The kinetic energy of GeAs⁻ from energy bounds alone

GeAs⁻ has a bond of 2.18 Å, with z pointing from Ge to As. Ĥ is the Coulomb Hamiltonian of 10 electrons (56 more are frozen) in 8 orbitals: 13σ² 14σ² 15σ² 7π⁴ of Hartree–Fock (RHF) in aug-cc-pVDZ, and the 3 virtual combinations closest to the STO-3G space. Its rounded integrals define a finite-basis problem, not the continuum one. Energies are in mEh, with totals counted from E(RHF) = −4309.548 Eh. The Fock levels are 13σ −569 (66% on As), 14σ −325 (59% on Ge), 15σ −123 (53% on Ge), 7π −96 (65% on As), 8π 319 (65% on Ge) and 16σ 567 (54% on Ge). Percentages are uncertified weights of orbitals on atoms and, below, of vectors in excitations i → a of the RHF determinant (only the largest are listed).

ψ is the lowest of 328 ¹A₁ states (in C₂v), and A is the kinetic energy, ½Σp² over the 10 active electrons (in Eh). Operators are projected on these states. Enclose ⟨A⟩ in ψ from the concavity of the lowest energy of Ĥ + λA, using a sharp floor under the second level and these trial states, found anew at each λ in fixed orbitals: Ritz vectors in the Hartree–Fock determinant's Krylov spaces. Bounds are rounded outwards. Widths are taken from the printed bounds; other table entries, intermediate steps and diagnostics use unrounded values.

As exceptions, the worked example's bounds on ⟨A⟩, its δ, each λ* and ratios quoted in the text come from the printed numbers. The Ritz bound U is rounded up, and Temple's L down.

Shell by shell, RHF gives 2×2.246 (13σ) + 2×2.124 (14σ) + 2×1.595 (15σ) + 4×1.152 (7π) ≈ 16.54. A's spectrum lies between A₋ = 16.06 and A₊ = 25.62. With ψ as a trial state, the lowest ¹A₁ level of Ĥ + λ(A − 16.5) obeys E₀(λ) ≤ E₀(0) + λ(⟨A⟩ − 16.5). So ⟨A⟩ is enclosed by a Ritz bound U ≥ E₀(0) and Temple's L = E − σ²/(β − E) ≤ E₀(±λ), where E and σ are a trial state's mean energy and spread. β is the second level (at λ = 0, 93% 7π → 8π) rounded down, and is proved by an untimed Cholesky factorization after lifting the lowest state. λ is in mEh per Eh.

Krylov 6 (6 functions) has U = −67.163. At λ = 20, L = −62.9210 − 10.515²/(155 + 62.9210) ≈ −63.429, so ⟨A⟩ ≥ 16.5 + (−63.429 + 67.163)/20 ≈ 16.68. At λ = −20, L = −72.6629 − 13.907²/(94 + 72.6629) ≈ −73.824, so ⟨A⟩ ≤ 16.5 + (−67.163 + 73.824)/20 ≈ 16.84.
λ | E | σ | β | L | ⟨A⟩
−100 | −113.687 | 35.2 | −50 | −133.185 | ≤ 17.17
−50 | −83.818 | 18.7 | 44 | −86.568 | ≤ 16.89
−20 | −72.663 | 13.9 | 94 | −73.824 | ≤ 16.84
−10 | −69.743 | 12.8 | 109 | −70.659 | ≤ 16.85
−5 | −68.412 | 12.3 | 117 | −69.230 | ≤ 16.92
0 | −67.164 | 11.9 | 125 | −67.898 | –
5 | −65.993 | 11.5 | 133 | −66.656 | ≥ 16.60
10 | −64.898 | 11.1 | 140 | −65.502 | ≥ 16.66
20 | −62.921 | 10.5 | 155 | −63.429 | ≥ 16.68
50 | −58.521 | 9.36 | 199 | −58.862 | ≥ 16.66
100 | −55.361 | 8.77 | 267 | −55.600 | ≥ 16.61

Summed over excited states, the uncertified curvature −E₀″(0) is χ = 2×0.297²/525 (65% 15σ → 16σ) + 2×0.344²/539 (49% 7π² → 8π²) + 2×0.523²/636 (57% 14σ → 16σ) + 2×0.357²/800 (31% 15σ² → 16σ²) + … ≈ 0.00322. If the uncertainty δ = U − L(0) = 0.735 and χ stayed constant, ±λ would give a width of 2δ/λ + χλ, which is least, 0.14, at λ* = √(1.470/0.00322) ≈ 21. Of the actual 0.16, rounding aside, about 44% comes from curvature, 44% from the errors of L and the rest from the error of U. Upper bounds E cannot replace L: doing so at λ = ±1 would claim [16.7402, 16.7434], and miss the true 16.7449.

For each trial space, trying round λ in a range set by λ*, the excitation gap and A's spread, and with the width in units of 0.206, the distance from RHF's 16.539 to the uncertified true 16.745:
trial | dimension | ms each | δ | λ* | best λ tried | lower | upper | width
RHF | 1 | <0.1 | 510 | 560 | 200, −50 | A₋ | A₊ | 46
Krylov 2 | 2 | 0.5 | 67 | 200 | 200, −50 | 16.3 | 19.8 | 17
Krylov 4 | 4 | 1 | 5.7 | 60 | ±50 | 16.60 | 17.13 | 2.6
Krylov 6 | 6 | 1 | 0.73 | 21 | ±20 | 16.68 | 16.84 | 0.78
Krylov 8 | 8 | 2 | 0.096 | 7.7 | ±10 | 16.721 | 16.775 | 0.26
Krylov 12 | 12 | 2 | 0.00082 | 0.71 | ±1 | 16.7425 | 16.7474 | 0.024

From Krylov 6 to Krylov 12, δ shrinks 890-fold and the width 33-fold. The RHF value, 16.539297, is first excluded by Krylov 4, and Krylov 12 proves that correlation in this space raises ⟨A⟩ by 0.2032 to 0.2082 Eh. Of the uncertified shift, 0.206, changes of occupation (chiefly 14σ −0.017, 15σ −0.024, 7π −0.115, 8π +0.133 and 16σ +0.029) supply 0.201. The other 0.005 is off-diagonal, A_pq times the density matrix, with its largest terms from 7π–8π (4×0.195×(−0.0311) ≈ −0.024), 14σ–16σ (2×0.374×0.0179 ≈ 0.013) and 15σ–16σ (2×0.201×0.0281 ≈ 0.011).

Varying Ge–As, with new orbitals but λ kept near its best value above, Krylov 12 gives:
Ge–As | RHF value | β − U | δ | λ | lower | upper
1.90 Å | 18.05 | 243 | 0.00029 | ±0.5 | 18.1954 | 18.1979
2.18 Å | 16.54 | 192 | 0.00082 | ±1 | 16.7425 | 16.7474
2.60 Å | 15.55 | 137 | 0.0085 | ±2 | 15.854 | 15.872
2.90 Å | 15.28 | 108 | 0.042 | ±5 | 15.657 | 15.702
3.50 Å | 15.54 | 51 | 3.9 | ±5 | 15.7 | 17.5

So ⟨A⟩ falls at each step up to 2.90 Å.